A correlation in the attractive lattice gas on a two-dimensional net with coordination 5

The infinite net has sites A and B in each cell (x,y). The bonds are A–B, A–B(1,0), A–B(0,−1), A–B(0,1), A–B(1,−1) and their translates, where a bare letter means cell 0. Each site holds n = 0 or 1 particles. The Boltzmann weight has a factor (3/2)^(nᵢnⱼ) for each bond and (2/3)^nᵢ for each site. Bound ⟨nᵢnⱼ⟩ on sites A and B(0,−1), averaged over the lattice's symmetries, in any periodic Gibbs state.

Bounds are rounded outwards (lower ones down, upper ones up), and the gaps between them come from the printed numbers.

Averaging over lattice symmetries keeps a state Gibbs. In a Gibbs state any finite set of free sites has Boltzmann probabilities given its boundary (the Dobrushin–Lanford–Ruelle equations), but the boundary's distribution is unknown. So any quantity's average lies between its least and greatest conditional mean, and terms that average to zero by symmetry may be added to it first. The tables give these conditional means, with one boundary state for each distinct row of means, and in each ⟨X⟩ is the wanted average.

Let site 0 = A be free, with the boundary 1 = B, 2 = B(1,0), 3 = B(0,−1), 4 = B(0,1), 5 = B(1,−1). Take X = (n₀n₃ + n₀n₄)/2, Y = n₀, V = (n₃ + n₄)/2 and W = (n₁ + n₂ + n₃ + n₄ + n₅)/5. By symmetry ⟨Y⟩ = ⟨V⟩ and ⟨Y⟩ = ⟨W⟩.
boundary | odds 0:1 | X | Y | V | W | X + (20/29)(Y − V) + (12/11)(Y − W) | X + (9/13)(Y − V) + (11/14)(Y − W)
00000 | 3:2 | 0 | 2/5 | 0 | 0 | 0.712 | 0.591
00001 | 1:1 | 0 | 1/2 | 0 | 1/5 | 0.672 | 0.582
00010 | 1:1 | 1/4 | 1/2 | 1/2 | 1/5 | 0.577 | 0.486
00011 | 2:3 | 3/10 | 3/5 | 1/2 | 2/5 | 0.587 | 0.526
00110 | 2:3 | 3/5 | 3/5 | 1 | 2/5 | 0.542 | 0.480
00111 | 4:9 | 9/13 | 9/13 | 1 | 3/5 | 0.581 | 0.552
01001 | 2:3 | 0 | 3/5 | 0 | 2/5 | 0.632 | 0.573
01011 | 4:9 | 9/26 | 9/13 | 1/2 | 3/5 | 0.579 | 0.552
01111 | 8:27 | 27/35 | 27/35 | 1 | 4/5 | 0.583 | 0.591
11001 | 4:9 | 0 | 9/13 | 0 | 3/5 | 0.578 | 0.552
11011 | 8:27 | 27/70 | 27/35 | 1/2 | 4/5 | 0.542 | 0.551
11111 | 16:81 | 81/97 | 81/97 | 1 | 1 | 0.54135 | 5219/8827
X + (20/29)(Y − V) + (12/11)(Y − W) is least at 11111, so ⟨X⟩ ≥ 0.5413. X + (9/13)(Y − V) + (11/14)(Y − W) is greatest at 11111, so ⟨X⟩ ≤ 5219/8827.

Using every such identity gives a linear program for the boundary states' probabilities. Each row below adds one set of free sites, which replaces any that it contains. Gaps are relative to |⟨nᵢnⱼ⟩|, which is 0.568 at the last row's midpoint.
region added | unknowns | ⟨nᵢnⱼ⟩ ≥ | ⟨nᵢnⱼ⟩ ≤ | gap | time
each single site | 20 | 0.556 | 0.592 | 6.3% | 0.01 s
B(0,−1), A | 136 | 0.5668 | 0.5701 | 0.58% | 0.02 s
A, B | 212 | 0.5669 | 0.5700 | 0.55% | 0.04 s
B(1,−1), A | 348 | 0.5670 | 0.5699 | 0.51% | 0.1 s
A, B, A(0,1) | 648 | 0.5673 | 0.5695 | 0.39% | 0.5 s
A, B(1,0), A(0,1) | 784 | 0.5673 | 0.5695 | 0.39% | 0.7 s
A, B, A(0,1), B(0,1) | 560 | 0.5673 | 0.5695 | 0.39% | 0.2 s
A, B(1,0), A(0,1), B(1,1), A(0,2) | 1,344 | 0.56774 | 0.56865 | 0.16% | 5 s
A, B, A(0,1), B(0,1), A(0,2), B(0,2) | 2,128 | 0.56783 | 0.56863 | 0.14% | 15 s

In row 6, the range is [0.2448, 0.6782] from one region and its own symmetries alone, [0.5466, 0.5758] with identities between single sites and [0.5669, 0.5699] with some of those between pairs. With the weight (3/2)^(nᵢnⱼ) changed to w^(nᵢnⱼ), row 6 gives [0.2368, 0.2383] at w = 8/7, [0.3163, 0.3200] at w = 5/4, [0.8895, 0.8907] at w = 2 and [0.9870, 0.9871] at w = 3.